Closed-form bounds for p-xylylene in the Hubbard model

The molecule is C₈H₈, with the SMILES C=C1C=CC(=C)C=C1. Its eight carbons, numbered in that order, have one π orbital each, and the eight bonds are 1–2–3–4–5–6, 7–8, 2–8 and 5–7. The Hamiltonian is H = −t Σ hᵢⱼ + U Σ nᵢ↑nᵢ↓, where hᵢⱼ = Σσ (c†ᵢσ cⱼσ + h.c.) hops along a bond. Here t = 1 and U = 12, so energies are in units of t.

We bracket E₀, the lowest energy of this finite lattice model with eight π electrons, from the bond graph and its spectrum. Working figures are rounded, while bounds come from interval arithmetic.

Bounds are rounded outwards (lower ones down, upper ones up), and working figures to the nearest. Gaps and percentages come from the printed bounds.

The graph is bipartite, with the four atoms 1, 3, 5 and 8 on one sublattice and four on the other, so by Lieb's theorem the ground state has spin 0. Its adjacency matrix A has no zero eigenvalues, and the eigenvalues are ±x, where y = x² solves y⁴ − 8y³ + 18y² − 12y + 1 = 0. So x = 2.17009, 1.48119, 1 and 0.31111. Dropping the repulsion gives E₀ ≥ −2Σx ≥ −9.925.

At half filling the repulsion equals 6Σ(nᵢ − 1)². Shared equally among each atom's bonds, it leaves 8 dimers, whose lowest states are singlets at w/2 − √(w²/4 + 4), with w the mean of 12/degree over the two ends.

degrees | bonds | w | energy ≥
1 and 3 | 2 | 8 | −0.4722
2 and 2 | 2 | 6 | −0.6056
2 and 3 | 4 | 5 | −0.7016

These add up to −4.9620. Give each atom all of its repulsion and half of each hop. Its d neighbours act as one orbital with hopping √d/2, so that star's lowest energy is 3 − √(9 + d). With two of degree 1, four of degree 2 and two of degree 3, E₀ ≥ −2×0.1623 − 4×0.3167 − 2×0.4642 = −2.5198.

Langer and Mattis's bound splits H − 24 by spin, into two copies of Tσ + 3Σsᵢ(nᵢσ − ½), where Tσ is one spin's hopping and sᵢ = 2nᵢ,−σ − 1 = ±1 is conserved. With s the diagonal matrix of those signs, each is at least −½tr√(A² + 9 − 3(As + sA)). Changing sign on one sublattice reverses only the last term, so by concavity it can be dropped:
E₀ ≥ 24 − tr√(A² + 9) ≈ 24 − 2(3.7026 + 3.3457 + 3.1623 + 3.0161) = −2.4534, and the certified bound is E₀ ≥ −2.454.

For upper bounds, let the two spins fill the negative levels of −A with opposite staggered potentials ±Δ. At Δ = 5.8, with ω = √(x² + Δ²), each eigenvalue ±x contributes −x²/ω to the hopping energy and Δ/ω to the total staggered moment.

x | eigenvalues | ω | x²/ω | Δ/ω
2.17009 | 2 | 6.19268 | 0.76046 | 0.93659
1.48119 | 2 | 5.98614 | 0.36650 | 0.96890
1.00000 | 2 | 5.88558 | 0.16991 | 0.98546
0.31111 | 2 | 5.80834 | 0.01666 | 0.99856

The hopping energy is −2.62706, and the moment per atom is m = 0.972378. Each atom's double occupancy is (1 − mᵢ²)/4, and uneven moments only lower the total, so this spin-density wave's repulsion is at most 24(1 − m²) ≈ 1.30754, and E₀ ≤ −1.319.

A product of singlets puts the six-electron ground state on the hexagon {2, 3, 4, 5, 7, 8} (at most −1.3998), and leaves one electron on each of atoms 1 and 6. The other two bonds average to zero, so E₀ ≤ −1.399.

With the product of singlets, −2.454 ≤ E₀ ≤ −1.399, a gap of 75% of that state's binding energy from separate atoms. Redoing the closed-form constructions at other U, with Δ retuned (to 0, the free determinant, for U ≤ 1), gives:

U | E₀ ≥ | ≤ spin-density wave | ≤ product of singlets | gap to the best of these
0.5 | −9.007 | −8.924 | −7.275 | 0.93%
1 | −8.233 | −7.924 | −6.601 | 3.9%
2 | −6.995 | −6.009 | −5.409 | 16%
4 | −5.277 | −3.667 | −3.668 | 44%
8 | −3.401 | −1.954 | −2.048 | 66%
16 | −1.903 | −0.994 | −1.060 | 80%